The saturation field of the spin-2 Heisenberg chain with biquadratic exchange

Each site n ∈ ℤ has a spin Sₙ of length 2 (ħ = 1), and

H = H₀ − h Sᶻ_total, with H₀ = Σₙ [Sₙ·Sₙ₊₁ − 0.1 (Sₙ·Sₙ₊₁)²].

Bracket h_sat, the least h at which the polarized state is a ground state.

Bounds and percentage ranges are rounded outwards (lower ends down, upper ends up), sometimes with a tiny safety margin. Excesses come from the printed numbers.

The polarized state has ⟨H₀⟩ = 4 − 0.1 × 16 = 2.4 per site. A magnon (one spin lowered by a step) of momentum k costs h + T(k), with T(k) = −2.4 + 2.4 cos k.

With u = cos k, h + T = h + 2.4u − 2.4. This is h at k = 0 and h − 4.8 at k = π. Over all k, the largest root in h occurs at k = π. Below it a magnon lowers the energy, so h_sat ≥ h₁ = 4.8, where h + T = 2.4(u + 1).

N magnons that change H₀ by E prove h_sat ≥ −E/N. A site named twice is lowered twice. On Bloch sums of the magnon pairs S₁S₁, S₁S₂, S₁S₃ and S₁S₄ with momentum 0, H₀ changes by [[−7.2, 1.8√6, 0, 0], [1.8√6, −5.1, 2.4, 0], [0, 2.4, −4.8, 2.4], [0, 0, 2.4, −4.8]], with lowest level at most −11.1216, so h_sat ≥ 5.5608, above h₁. Each row below limits the span from the first magnon to the last, in sites, which cramps the larger N.

N | greatest span | states | momentum | mean span | h_sat ≥ | above h₁?
2 | 48 | 49 | 0 | 0.6 | 5.5686 | yes
3 | 24 | 325 | π | 1.2 | 5.8672 | yes
4 | 12 | 455 | 0 | 2.1 | 5.8820 | yes
5 | 8 | 494 | π | 3.6 | 5.8794 | yes
6 | 6 | 449 | 0 | 4.0 | 5.8887 | yes

A matrix-product state of bond dimension 16 has ⟨H₀⟩ ≤ −3.35591 and ⟨Sᶻ⟩ ≥ 1.04670 per site, which gives h_sat ≥ (2.4 + 3.35591)/(2 − 1.04670) ≥ 6.0378.

From above, H is the sum of the translates of

K = S₁·S₂ − (1/10) (S₁·S₂)² − h[(1/2) (Sᶻ₁ + Sᶻ₂)],

whose polarized state lies below all its states with 1, 2, 3 and 4 magnons beyond h ≈ 4.800, 6.300, 6.60000 and 6.000 respectively (no larger number needs more than the highest of these), so h_sat ≤ 6.60001. Longer runs of sites, and added terms that cancel between translates, give these upper bounds:

cluster | equal shares | best terms added | excess over 6.0378 | time
S₁S₂ | 6.60001 | 6.60001 | 9.3% | 0.05 s
S₁S₂S₃ | 7.530 | 6.307 | 4.5% | 0.1 s
S₁…S₄ | 7.242 | 6.163 | 2.1% | 0.7 s

So 6.0378 ≤ h_sat ≤ 6.163, which exceeds h₁ by 25.7 to 28.4%. The lower bound comes from the matrix-product state, and the upper from the row S₁…S₄, by separate certificates that are not printed.

With coupling g on (Sₙ·Sₙ₊₁)², and 2, 3 and 4 magnons kept within spans of only 32, 16 and 10 sites, which can understate or hide their binding:

g | h₁ | reached at | from 2 to 4 magnons | best upper bound on S₁S₂S₃
−0.05 | 6.4 | k = π | 6.4480 (N = 3) | 6.5758
−0.15 | 3.2 | k = π | 5.8551 (N = 4) | 6.4073
−0.2 | 1.6 | k = π | 6.0043 (N = 4) | 6.6165